A sum of squares for two coupled anharmonic coordinates

(a) A particle in two dimensions has H = −∇² + V with V = 4x⁴ − x²y²/4 + 4y⁴ + xy² (ħ²/2m = 1). E₀ is its lowest energy. Enclose E₀ between a sum of squares and a Gaussian.
(b) As in (a), with V = 4x⁴ − x²y² + 4y⁴ + xy².
(c) As in (a), with V = 4x⁴ − 4x²y² + 4y⁴ + xy².

Bounds are rounded outwards (lower ones down, upper ones up). Gaps and percentages come from the rounded numbers as printed.

(a) For any real vector field W, H = ΣAᵢ†Aᵢ + U with Aᵢ = ∂ᵢ + Wᵢ and U = V + div W − |W|². So E₀ ≥ min U.

W = (3x/2, 3y/2) has div W = 3 and |W|² = 9x²/4 + 9y²/4, so
  U = 4x⁴ − x²y²/4 + 4y⁴ + xy² − 9x²/4 − 9y²/4 + 3
    = 4(x² − y²/16 − 5/16)² + (255/64)(y² + 16x/255 − 1/3)² + (1/4)(xy + y)² + (239/1020)(x + 85/239)² + 2043/956
and E₀ ≥ 2043/956 > 2.13.

W = (3x/2 + 1/8, 3y/2) has div W = 3 and |W|² = 9x²/4 + 9y²/4 + 3x/8 + 1/64, so
  U = 4x⁴ − x²y²/4 + 4y⁴ + xy² − 9x²/4 − 9y²/4 − 3x/8 + 191/64
    = 4(x² − y²/32 − 5/16)² + (1023/256)(y² + 128x/1023 − 10/31)² + (767/4092)(x − 33/236)² + y²/4 + 4105/1888
and E₀ ≥ 4105/1888 > 2.17.

W = (y²/4 + 3x/2, 3y/2) has div W = 3 and |W|² = y⁴/16 + 3xy²/4 + 9x²/4 + 9y²/4, so
  U = 4x⁴ − x²y²/4 + 63y⁴/16 + xy²/4 − 9x²/4 − 9y²/4 + 3
    = 4(x² − y²/16 − 5/16)² + (251/64)(y² + 8x/251 − 77/251)² + x²y²/4 + (247/1004)(x + 77/494)² + 4415/1976
and E₀ ≥ 4415/1976 > 2.23.

Upper bound. Let ψ² be Gaussian with variances (α, β) and mean (x₀, 0), so that its kinetic energy is 1/(4α) + 1/(4β). Here ⟨V⟩ = 4x₀⁴ + 24x₀²α + 12α² − x₀²β/4 − αβ/4 + 12β² + x₀β. With α = 1/5, β = 1/5 and x₀ = 0, E₀ ≤ (5/4 + 5/4) + (12/25 − 1/100 + 12/25) = 69/20 = 3.45.

So 2.23 ≤ E₀ ≤ 3.45, a gap of 36% of the zero-point energy (3.35). Numerically (uncertified) E₀ ≈ 3.349. On the same scale the lower bounds 2.13, 2.17 and 2.23 miss it by 36%, 35% and 33%, and the upper by 3.0%.

(b) W = (3x/2, 3y/2) has div W = 3 and |W|² = 9x²/4 + 9y²/4, so
  U = 4x⁴ − x²y² + 4y⁴ + xy² − 9x²/4 − 9y²/4 + 3
    = 4(x² − 3y²/16 − 11/32)² + (247/64)(y² + 32x/247 − 177/494)² + x²y²/2 + (215/494)(x + 177/430)² + 421/215
and E₀ ≥ 421/215 > 1.95.

W = (4x/3 + 1/6, 5y/3) has div W = 3 and |W|² = 16x²/9 + 25y²/9 + 4x/9 + 1/36, so
  U = 4x⁴ − x²y² + 4y⁴ + xy² − 16x²/9 − 25y²/9 − 4x/9 + 107/36
    = 4(x² − y²/8 − 19/72)² + (63/16)(y² + 8x/63 − 73/189)² + (17/63)(x − 11/102)² + 2896/1377
and E₀ ≥ 2896/1377 > 2.10.

Upper bound. Here ⟨V⟩ = 4x₀⁴ + 24x₀²α + 12α² − x₀²β − αβ + 12β² + x₀β. With α = 1/4, β = 1/4 and x₀ = 0, E₀ ≤ (1 + 1) + (3/4 − 1/16 + 3/4) = 55/16 < 3.44.

So 2.10 ≤ E₀ ≤ 3.44, a gap of 40% of the zero-point energy (3.31). Numerically (uncertified) E₀ ≈ 3.308. On the same scale the lower bounds 1.95 and 2.10 miss it by 41% and 36%, and the upper by 4.0%.

(c) W = (x, y) has div W = 2 and |W|² = x² + y², so
  U = 4x⁴ − 4x²y² + 4y⁴ + xy² − x² − y² + 2
    = 4(x² − y²/2 − 3/16)² + 3(y² + x/6 − 7/24)² + (5/12)(x + 7/20)² + 497/320
and E₀ ≥ 497/320 > 1.55.

W = (4x/3 + 1/6, 4y/3) has div W = 8/3 and |W|² = 16x²/9 + 16y²/9 + 4x/9 + 1/36, so
  U = 4x⁴ − 4x²y² + 4y⁴ + xy² − 16x²/9 − 16y²/9 − 4x/9 + 95/36
    = 4(x² − y²/2 − 19/72)² + 3(y² + x/6 − 17/36)² + (1/4)(x + 1/18)² + 2191/1296
and E₀ ≥ 2191/1296 > 1.69.

Upper bound. Here ⟨V⟩ = 4x₀⁴ + 24x₀²α + 12α² − 4x₀²β − 4αβ + 12β² + x₀β. With α = 1/4, β = 1/4 and x₀ = 0, E₀ ≤ (1 + 1) + (3/4 − 1/4 + 3/4) = 13/4 = 3.25.

So 1.69 ≤ E₀ ≤ 3.25, a gap of 50% of the zero-point energy (3.13). Numerically (uncertified) E₀ ≈ 3.126. On the same scale the lower bounds 1.55 and 1.69 miss it by 50% and 46%, and the upper by 4.0%.